Proving the ground-state spin of a seven-site cluster with nine bonds as a hopping varies

The seven sites have one orbital each, and the nine bonds are 1–2–3–4–5, 1–5, 2–4, 2–5, 2–6 and 2–7. The Hamiltonian is H = −t Σ hᵢⱼ + U Σ nᵢ↑nᵢ↓, where hᵢⱼ = Σσ (c†ᵢσ cⱼσ + h.c.) hops along a bond. Here t = −1 and U = 8, so energies are in units of |t|.

Let H(λ) be this Hamiltonian with the hopping on 2–4 multiplied by λ. E(S) is the finite model's lowest energy with six electrons and total spin S. Which spin is lowest at each point of 0.8 ≤ λ ≤ 2?

Lower bounds are rounded down, intervals where the spin is proved are rounded inwards, and those that contain a crossing outwards. Percentages come from the printed intervals.

Values on a grid prove nothing in between, but each E is a minimum of functions linear in λ, and so is concave. It therefore lies above the chord through any two lower bounds, between their points, and below the straight line ⟨H(λ)⟩ of any one trial state, whose slope is that state's hopping energy on the scaled bonds per unit λ. The lower bounds below come from verified Cholesky factorizations (the numbers of multiplets are 490 for S = 0 and 588 for S = 1; 0.8 s in all), and the lines from the lowest state at each point, rounded upwards.

λ | E(0) ≥ | line above E(0) | E(1) ≥ | line above E(1) | other spins ≥
0.8 | −3.9248 | −3.5857 − 0.4237λ | −3.9484 | −3.6389 − 0.3867λ | −3.5113
1 | −4.0210 | −3.4807 − 0.5402λ | −4.0363 | −3.5463 − 0.4899λ | −3.6128
1.2 | −4.1406 | −3.3586 − 0.6515λ | −4.1438 | −3.4439 − 0.5831λ | −3.7308
1.3 | −4.2081 | −3.3011 − 0.6976λ | −4.2043 | −3.3884 − 0.6275λ | −3.7961
1.5 | −4.3554 | −3.1964 − 0.7725λ | −4.3384 | −3.2696 − 0.7124λ | −3.9389
2 | −4.7794 | −2.9427 − 0.9182λ | −4.7430 | −2.9432 − 0.8998λ | −4.3602

The lines above E(0) from λ = 1.5 and 2 meet at λ ≈ 1.7412, at a height of −4.5415. The nearest rival chord, under E(1), is at −4.5336 there and clears both ends too, so S = 0 on that whole interval. Between λ = 1.2 and 1.3, the chord under E(0) minus the line −3.4439 − 0.5831λ above E(1) goes from 0.00302 to −0.00617, which gives S = 1 from 1.2 up to 1.232. Between λ = 1.3 and 1.2, the chord under E(1) minus the line −3.3011 − 0.6976λ above E(0) goes from 0.00368 to −0.00558, which gives S = 0 from 1.3 down to 1.261. The points were chosen one at a time, each near the middle of a long stretch that was still open. Using every interval's chords and the lines from its two ends, they decide this much:

point added | proved | share of the range left open
0.8 and 2 | S = 1 on (0.8, 0.87); S = 0 on (1.86, 2) | 83%
1.5 | S = 1 on (0.8, 0.9); S = 0 on (1.43, 2) | 44%
1.2 | S = 1 on (0.8, 0.95) and (1.14, 1.22); S = 0 on (1.37, 2) | 28%
1 | S = 1 on (0.8, 1.22); S = 0 on (1.37, 2) | 13%
1.3 | S = 1 on (0.8, 1.232); S = 0 on (1.261, 2) | 2.4%

The triplet and the singlet cross somewhere in 1.232 ≤ λ ≤ 1.261. At λ = 1.2 their lines' slopes are −0.5831 and −0.6515, so raising λ favours the singlet.